Weighted Anderson clusters for the spin-1 Heisenberg orthogonal-dimer chain

Each cell n ∈ ℤ has spins aₙ, bₙ, cₙ and dₙ of length 1 (ħ = 1), and

H = Σₙ [aₙ·bₙ + aₙ·cₙ + bₙ·dₙ + cₙ·dₙ − 2 (bₙ·cₙ + dₙ·aₙ₊₁)].

Bound the ground-state energy per cell, e, by sharing each coupling among its copies in a finite cluster, equally and then optimally.

Gaps and percentage ranges come from the printed, rounded bounds, and the ranges are rounded outwards (lower ends down, upper ends up).

If the translates of K add up to H, then e is at least K's lowest level. All bounds are verified and rounded outwards. On the consecutive sites a₁, b₁, c₁, d₁, a₂, b₂ (written a₁…b₂), equal shares give

K = (1/2) (a₁·b₁ + a₂·b₂) + a₁·c₁ + b₁·d₁ + c₁·d₁ − 2 (b₁·c₁ + d₁·a₂).

The lowest sectors of K begin at −9.63904 for total spin 0 (15 multiplets), −9.298 for 1 (36), −8.582 for 2 (40) and −7.440 for 3 (29). So e ≥ −9.640.

The lowest multiplet has ⟨a₁·b₁⟩ = −1.40 and ⟨a₂·b₂⟩ = −1.69. To first order, moving part of a positive coupling to a copy with a higher mean raises the level. Optimizing and rounding gives

K = a₁·b₁ + a₁·c₁ + b₁·d₁ + c₁·d₁ − 2 b₁·c₁ − 2 d₁·a₂.

The lowest sectors of K begin at −9.521 for total spin 0, −9.521 for 1, −9.521 for 2 and −8.441 for 3. So e ≥ −9.521. These shares leave b₂ out altogether.

Matrix-product states of bond dimension χ give e ≤ −8.586 (χ = 2), −9.056 (χ = 4), −9.151 (χ = 8), −9.177 (χ = 16) and −9.182 (χ = 32 to 48). For 8 of the 14 clusters tried, picked by their results, the table has the lower bound with equal shares, that level's total spin, and the bound with optimized shares. A gap is the distance to −9.182 as a fraction of |e| ≈ 9.182.

cluster | spins | states | equal shares | total spin | gap | optimized | gap | time
a₁…a₂ | 5 | 243 | −9.521 | 1 | 3.7% | −9.521 | 3.7% | 0.02 s
a₁…b₂ | 6 | 729 | −9.640 | 0 | 5.0% | −9.521 | 3.7% | 0.04 s
b₁…c₂ | 6 | 729 | −9.384 | 2 | 2.2% | −9.384 | 2.2% | 0.03 s
c₁…d₂ | 6 | 729 | −9.640 | 0 | 5.0% | −9.521 | 3.7% | 0.04 s
d₁…a₃ | 6 | 729 | −9.349 | 2 | 1.8% | −9.349 | 1.8% | 0.03 s
c₁…a₃ | 7 | 2187 | −9.478 | 1 | 3.2% | −9.349 | 1.8% | 0.07 s
b₁…a₃ | 8 | 6561 | −9.397 | 0 | 2.3% | −9.349 | 1.8% | 0.1 s
a₁…a₃ | 9 | 19683 | −9.368 | 1 | 2.0% | −9.281 | 1.1% | 1 s

So −9.281 ≤ e ≤ −9.182. The lower bound comes from the row a₁…a₃, whose shares are listed below. The cluster c₁…d₂, which cuts a₁·c₁, b₁·d₁, b₁·c₁ on the left and d₂·a₃ on the right, leaves an optimized gap of 0.339, which is 2.0 times the 0.167 of d₁…a₃, which cuts b₁·d₁, c₁·d₁ on the left and a₃·b₃, a₃·c₃ on the right. On c₁…a₃ optimizing gains 0.129. With the rest kept equal, reweighting cₙ·dₙ alone recovers over 99.9% of the unrounded gain; dₙ·aₙ₊₁ alone, 13% (separate gains need not add up).

On a₁…a₃, the rounded shares below, listed from left to right, prove e ≥ −9.281. At the optimum, some state of the lowest level gives all copies of a term one mean. The means are uncertified.

term | copies' means at equal shares | new shares | common mean at the optimum | trial state
aₙ·bₙ | −1.48, −1.34 | 0.14, 0.86 | −1.382 | −1.365
aₙ·cₙ | −1.48, −1.34 | 0.14, 0.86 | −1.382 | −1.365
bₙ·dₙ | −1.37, −1.36 | 0.52, 0.48 | −1.367 | −1.365
cₙ·dₙ | −1.37, −1.36 | 0.52, 0.48 | −1.367 | −1.365
bₙ·cₙ | 1.00, 1.00 | −1, −1 | 1.000 | 1.000
dₙ·aₙ₊₁ | 0.86, 0.96 | −1.53, −0.47 | 0.891 | 0.862

The classical energy is −8, so fluctuations deepen it by 14.7 to 16.1%. Linear spin-wave theory gives −9.0481, above [−9.281, −9.182].

With coupling J on bₙ·cₙ and dₙ·aₙ₊₁, the cluster a₁…b₂ has these rounded best shares. The upper bounds use χ ≤ 16.

J | equal-share bound | shares of aₙ·bₙ | e ≥ | e ≤
−0.5 | −6.935 | 1, 0 | −6.706 | −6.614
−1 | −7.778 | 1, 0 | −7.602 | −7.394
−3 | −11.576 | 1, 0 | −11.487 | −11.072
−4 | −13.539 | 1, 0 | −13.468 | −13.010